Relaxation rate of a birth–death process with cooperatively repressed production

A count n = 0, 1, 2, … rises by one at rate b(n) = 100/(n² + 1) (cooperatively repressed production) and falls by one at rate d(n) = 0.25n(n − 1) + 0.5 min(n, 5) (pairwise competition + service). Bound the generator's gap Δ, with no cut-off on n.

Bounds are rounded outwards (lower ones down, upper ones up), and the constant B in Hardy's inequality is rounded up. Percentages come from the printed bounds.

For any observable f, the differences f(n+1) − f(n) decay under a tridiagonal matrix whose row n is −d(n), a(n) = b(n) + d(n+1), −b(n+1). Constants drop out, so its lowest level is Δ. A positive trial vector with successive ratios v(n) gives Chen's Barta-type bound Δ ≥ inf κ(n), κ = a(n) − d(n)/v(n−1) − b(n+1)v(n).
With v = 1, κ = (n⁵ + 2n⁴ + 3n³ + 2n² + 402n + 200)/[2(n² + 1)(n² + 2n + 2)] for n ≥ 5, and runs 50.5, 31, 11.5, 104/17, 4.54, 3.64, 137/37, 103/26, …. Its least value is at n = 5, so Δ ≥ 3.64.
With v = 4/3, κ = (3n⁶ + 27n⁵ + 81n⁴ + 129n³ − 1462n² + 9702n + 3260)/[48(n² + 1)(n² + 2n + 2)] for n ≥ 5, and runs 203/6, 587/24, 205/24, 4.91, 4.50, 4.62, 5.54, …. Its least value is at n = 4, so Δ ≥ 4.50.

From π(n+1)/π(n) = b(n)/d(n+1), the equilibrium π runs 4.1×10⁻⁶, 0.00082, 0.027, 0.183, 0.366, 0.287, 0.110, 0.023, 0.0028, …, with median 4. Hardy's inequality gives Δ ≥ 1/(4B), where B is the largest product of a tail's probability and the resistance Σ1/(πb) between it and the median. From the unrounded π, the largest on each side are 0.211 × 0.547 for n ≤ 3 and 0.423 × 0.465 for n ≥ 5. So Δ ≥ 1/(4 × 0.197) ≥ 1.26.

To force κ ≥ x, take p(n) = b(n+1)v(n) from the pivots p(n) = a(n) − x − b(n)d(n)/p(n−1):
n | b | d | a | p at x = 4.8, rounded down | at 5, up
0 | 100 | 0 | 100.5 | 95.7 | 95.5
1 | 50 | 0.5 | 51.5 | 46.4 | 46.3
2 | 20 | 1.5 | 23 | 17.5 | 17.4
3 | 10 | 3 | 15 | 8.48 | 8.28
4 | 100/17 | 5 | 455/34 | 5.11 | 4.84
5 | 50/13 | 7.5 | 180/13 | 3.4 | 2.89
6 | 100/37 | 10 | 581/37 | – | 1.36
7 | 2 | 13 | 18.5 | – | −5.61
As p(5) ≥ (5/4)b(6), continue with v = 5/4. Then κ(6 + j) − 4.8 ≥ (j⁶ + 47j⁵ + 805j⁴ + 6577j³ + 25848j² + 41322j + 14900)/[20(j² + 12j + 37)(j² + 14j + 50)] ≥ 0, so Δ ≥ 4.8. The pivot −5.61 shows that a finite block has a level at or below 5, so Δ ≤ 5.

The same two tests, with x optimized:
pivots kept | tail v | Δ ≥ | Δ ≤ | width over the best upper bound | seconds
2 | 9/7 | 4.53 | 51.0 | 947% | 0.2
3 | 9/7 | 4.53 | 22.0 | 356% | 0.2
5 | 11/8 | 4.67 | 7.74 | 63% | 0.2
6 | 6/5 | 4.863 | 5.81 | 19% | 0.2
8 | 21/20 | 4.90480 | 4.934 | 0.60% | 0.2
9 | 51/50 | 4.90518 | 4.9076 | 0.049% | 0.2
11 | 1 | 4.90521 | 4.90522 | <0.001% | 0.2

So 4.90521 ≤ Δ ≤ 4.90522, a width of under 0.001% of the upper bound. Hardy reaches 26% of that bound, and v = 4/3 reaches 92%. The test function n has ⟨b⟩/Var n ≈ 6.02/1.16, about 1.06 times that bound (uncertified).